A renormalized lower bound for the spin-1 Heisenberg chain with a field along z and off-diagonal exchange

Each site n ∈ ℤ has a spin Sₙ of length 1 (ħ = 1), and

H = Σₙ [Sₙ·Sₙ₊₁ − 0.5 Sᶻₙ + 0.25 (SᶻₙSˣₙ₊₁ + SˣₙSᶻₙ₊₁)].

Bound the ground-state energy per site, e, by consistent marginals that a matrix-product tensor compresses.

Bounds are rounded outwards (lower ones down, upper ones up). Gaps come from the printed numbers.

Take the matrix-product state with A(+) = [[3, 2], [−15, −3]], A(0) = [[11, 1], [2, −11]] and A(−) = [[−3, 15], [−1, 3]]. On the entries 11, 12, 22 of a symmetric M, its transfer map M → ΣAMAᵀ is [[139, −56, 230], [−20, −182, 28], [230, 40, 139]], with leading eigenvalue 368.88. Contracting with the left and right fixed points [[0.501, −0.007], [−0.007, 0.499]] and [[0.499, 0.007], [0.007, 0.501]] (shown rounded) gives ⟨Sₙ·Sₙ₊₁⟩ = −1.2924, ⟨Sᶻₙ⟩ = 0.0101 and ⟨SᶻₙSˣₙ₊₁ + SˣₙSᶻₙ₊₁⟩ = −0.2608, so e ≤ −1.3626. Bond dimension χ = 48 gives e ≤ −1.4833. The best product state found has −1.2661, which puts the correlation energy at about 0.2172. Gaps to −1.4833, in brackets below, are fractions of that.

Minimizing the energy over density matrices of a window whose left and right marginals agree gives e ≥ −2.015 on 2 sites (245%), −1.569 on 3 (39%), −1.545 on 4 (28%) and −1.502 on 5 (8.6%), the last in 7 s.

Beyond four sites, keep only ω = (1⊗W⊗1)ρ(1⊗W⊗1)ᵀ, of side 9χ², where W sends the inner spins to the product of their matrices: ++ → [[−21, 0], [0, −21]], +0 → [[37, −19], [−171, 18]], +− → [[−11, 51], [48, −234]], 0+ → [[18, 19], [171, 37]], 00 → [[123, 0], [0, 123]], 0− → [[−34, 168], [5, −3]], −+ → [[−234, −51], [−48, −11]], −0 → [[−3, −168], [−5, −34]], −− → [[−6, 0], [0, −6]], and so on. If R and L multiply in one more spin's matrix on the right and on the left, the next length's ω′ ⪰ 0 has tr_right ω′ = (1⊗R)ω(1⊗R)ᵀ and tr_left ω′ = (L⊗1)ω(L⊗1)ᵀ. The true state meets all these conditions whatever the tensor, so each entry below is a lower bound on e. A column ends when it stalls, closes the gap or grows costly.

sites | side of ρ | the tensor above | a χ = 3 tensor with energy −1.409
6 | 729 | −1.499 (7.2%), 0.2 s | −1.497 (6.3%), 1 s
8 | 6561 | −1.494 (4.9%), 0.3 s | −1.4890 (2.6%), 3 s
12 | 3¹² | −1.4927 (4.3%), 0.5 s | −1.4869 (1.7%), 6 s
16 | 3¹⁶ | −1.4926 (4.3%), 0.6 s | −1.4867 (1.6%), 10 s
24 | 3²⁴ | not run | −1.4866 (1.5%), 18 s

Compression leaves a gap of 0.0033 at best in this table, 5.7 times smaller than the 0.0187 of five full sites. A random χ = 2 tensor gives −1.509 (12%) on 12 sites. Altogether −1.4866 ≤ e ≤ −1.4833. The lower bound comes from the table's entry for 24 sites and χ = 3, and the upper from the state with χ = 48, by separate certificates that are not printed.

uncertified mean | optimum on 24 sites, χ = 3 | a trial state of large χ
Sₙ·Sₙ₊₁ | −1.3327 | −1.3229
Sᶻₙ | 0.0498 | 0.0506
SᶻₙSˣₙ₊₁ + SˣₙSᶻₙ₊₁ | −0.5159 | −0.5407